Error bounds on the dipole moment μ_z of triplet HBCO

HBCO is linear, in the order H–B–C–O along z. It has B–H = 1.18 Å, B–C = 1.41 Å and C–O = 1.17 Å. Ĥ is the Coulomb Hamiltonian of 8 electrons (12 more are frozen) in 9 orbitals: 7σ² 1π⁴ 2π² of Hartree–Fock (ROHF) in cc-pVDZ, and the lowest 4 of the 5 virtual combinations closest to the STO-3G space. Its rounded integrals define a finite-basis problem, not the continuum one. Energies are in mEh, with totals counted from E(ROHF) = −137.927 Eh. The spin-averaged Fock levels are 7σ −613 (49% on B), 1π −609 (69% on O), 2π −148 (60% on B), 3π 333 (47% on C), 8σ 423 (48% on B) and 9σ 750 (34% on C). Percentages are uncertified weights of orbitals on atoms and, below, of vectors in excitations i → a of the ROHF determinant (only the largest are listed).

ψ is the lowest of 1902 ³A₂ states (in C₂v), and A is the dipole moment μ_z, Σqz over all charges q, about the centre of nuclear charge (in D). Operators are projected on these states. Enclose ⟨A⟩ in ψ from the means E, a and standard deviations σ, Δ of Ĥ, A in trial states φ: configuration interaction truncated by excitation rank. A sharp floor under the second level may be used. Bounds are rounded outwards. Widths are taken from the printed bounds; other table entries, intermediate steps and diagnostics use unrounded values.

As an exception, ratios quoted in the text come from the printed numbers. Bounds on sin θ and the margin after ± are rounded up, and the worst-case cos θ down.

The one-electron matrix of A has the rounded eigenvalues −5.54 (×2), 0.11 (×2), 0.13, 6.55 (×2), 7.49, 12.23, and the frozen electrons add −11.87. Filling the unrounded ones from either end with 5 up spins and 3 down spins gives A₋ = −33.6 ≤ A ≤ A₊ = 47.4. Shell by shell, ROHF gives −11.866 (frozen electrons) + 2×9.970 (7σ) − 4×4.070 (1π) + 2×3.182 (2π) ≈ −1.85. The determinant's Δ² = 2×3.81² (2π → 3π) + 2×2.48² (7σ → 8σ) + 2×2.35² (1π → 2π) + 4×1.20² (1π → 3π) + 2×0.627² (7σ → 9σ) ≈ 7.68², and its σ² = 295² is 33% 1π² → 3π², 22% 1π² → 2π 3π and 7.7% 2π² → 3π². The second ³A₂ level (83% 1π → 2π), rounded down, is β = 159. A verified Cholesky factorization of Ĥ − β plus a rank-one term proves that only ψ lies below it (this step needs the whole matrix, and is not timed below).

Write ψ = φ cos θ + χ sin θ, with χ ⊥ φ. Any admixture of levels above β adds to the spread of φ's energy, so (Temple, Eckart) tan θ ≤ σ/(β − E), which for CISD is 98.82/(159 + 66.1): at worst, sin θ = 0.403 and cos θ = 0.9151. If B ⪰ 0 has mean b in φ, Cauchy–Schwarz gives ⟨B⟩ ≥ ⟨ψ|B|φ⟩²/b ≥ (b cos θ − Δ sin θ)²/b for a positive bracket (Weinhold). Here a = −1.00 and Δ = 6.786. For B = A + 33.6 the bracket is 32.60×0.9151 − 6.786×0.403 = 27.10, so ⟨A⟩ ≥ −33.6 + 27.10²/32.60 ≈ −11.1. For B = 47.4 − A the bracket is 48.40×0.9151 − 6.786×0.403 = 41.56, so ⟨A⟩ ≤ 47.4 − 41.56²/48.40 ≈ 12. Without Δ, the bound a ± (A₊ − A₋) sin θ = −1.00 ± 32.6 is 2.9 times as wide.

The same steps for each trial state, with the milliseconds taken to find it, give:
φ | dimension | ms | E | σ | a | Δ | sin θ ≤ | lower | upper
ROHF | 1 | <0.1 | 0.0 | 295 | −1.85 | 7.68 | 0.881 | −31.5 | 41.8
CIS | 17 | 0.2 | −5.8 | 285 | −1.65 | 7.43 | 0.866 | −30.8 | 40.8
CISD | 145 | 0.9 | −66.1 | 98.8 | −1.00 | 6.79 | 0.403 | −11.1 | 11.7
CISDT | 625 | 15 | −69.4 | 53.2 | −1.06 | 6.63 | 0.227 | −5.6 | 4.4
CISDTQ | 1332 | 160 | −70.4 | 13.5 | −1.05 | 6.61 | 0.0588 | −2.0 | −0.1
CISDTQ5 | 1782 | 390 | −70.5 | 2.63 | −1.05 | 6.61 | 0.0115 | −1.21 | −0.89
CISDTQ56 | 1896 | 460 | −70.5 | 0.167 | −1.052 | 6.61 | 0.000727 | −1.062 | −1.042

The ROHF value, −1.8457, is first excluded by CISDTQ5, and CISDTQ56 proves that correlation in this space raises ⟨A⟩ by 0.783 to 0.804 D. ⟨A⟩ is negative, as CISDTQ is the first to prove, so that the O end is the negative one. The width at CISDTQ56 is 2.5% of 0.794, the distance from ROHF's −1.846 to the uncertified true −1.052.

Diagonalization (uncertified) gives E₀ = −70.48 and ⟨A⟩ = −1.0522, and locates the slack. For some of the trial states, the table compares the bound on sin θ that an exact E₀ would allow with the true value, and then shows what the error χ is made of and how much it changes ⟨A⟩:
φ | E − E₀ | Eckart's √((E − E₀)/(β − E₀)) | true sin θ | χ | unsigned cosine of χ and (A − a)φ | linear term, sin 2θ ⟨χ, Aφ⟩ | ⟨A⟩ − a
CISD | 4.4 | 0.14 | 0.051 | 71% triples | 0.10 | −0.068 | −0.056
CISDT | 1.1 | 0.070 | 0.022 | 91% quadruples | 0.026 | 0.0073 | 0.0086
CISDTQ | 0.049 | 0.015 | 0.0038 | 92% 5-fold excitations | 0.017 | −0.00088 | −0.00076
CISDTQ5 | 0.0018 | 0.0028 | 0.00069 | 98% 6-fold excitations | 0.00052 | 4.7×10⁻⁶ | 8.7×10⁻⁶

At CISDT, the bound on sin θ is 10 times the truth: it allows for an error only 229 above E₀, while the root-mean-square excitation is 2460. For CISDT, (A − a)φ is 92% singles and χ mainly quadruples, and taking the two as parallel overstates the linear term 38-fold.

With CISDTQ56's sin θ ≤ 0.000727, other observables are bounded too:
observable | range | ROHF | a | Δ | lower | upper
quadrupole moment Θ_zz, ½Σq(3z² − r²) over all charges q, about the centre of nuclear charge (in ea₀²) | [−38.6, 41.2] | −0.467 | −0.070 | 10.9 | −0.087 | −0.054
spatial extent, Σr² over the 8 active electrons, about the centre of nuclear charge (in a₀²) | [34.4, 117.5] | 79.998 | 79.769 | 10.4 | 79.753 | 79.784

Varying C–O, with new orbitals, CISDTQ56 gives:
C–O | β − E | σ | sin θ ≤ | range | a | Δ | lower | upper
1.00 Å | 317 | 0.148 | 0.000469 | [−31.8, 48] | 0.682 | 6.31 | 0.675 | 0.688
1.17 Å | 229 | 0.167 | 0.000727 | [−33.6, 47.4] | −1.052 | 6.61 | −1.062 | −1.042
1.40 Å | 124 | 0.0772 | 0.000621 | [−21.3, 60] | −2.575 | 6.82 | −2.584 | −2.566
1.60 Å | 75 | 0.0796 | 0.00107 | [−22, 68.9] | −3.135 | 6.82 | −3.150 | −3.120
1.90 Å | 27 | 0.115 | 0.00432 | [−25.7, 74.4] | −2.42 | 6.73 | −2.48 | −2.35

So ⟨A⟩ is lower at 1.60 Å than at any other value shown, and it has opposite signs at 1.00 Å and 1.17 Å.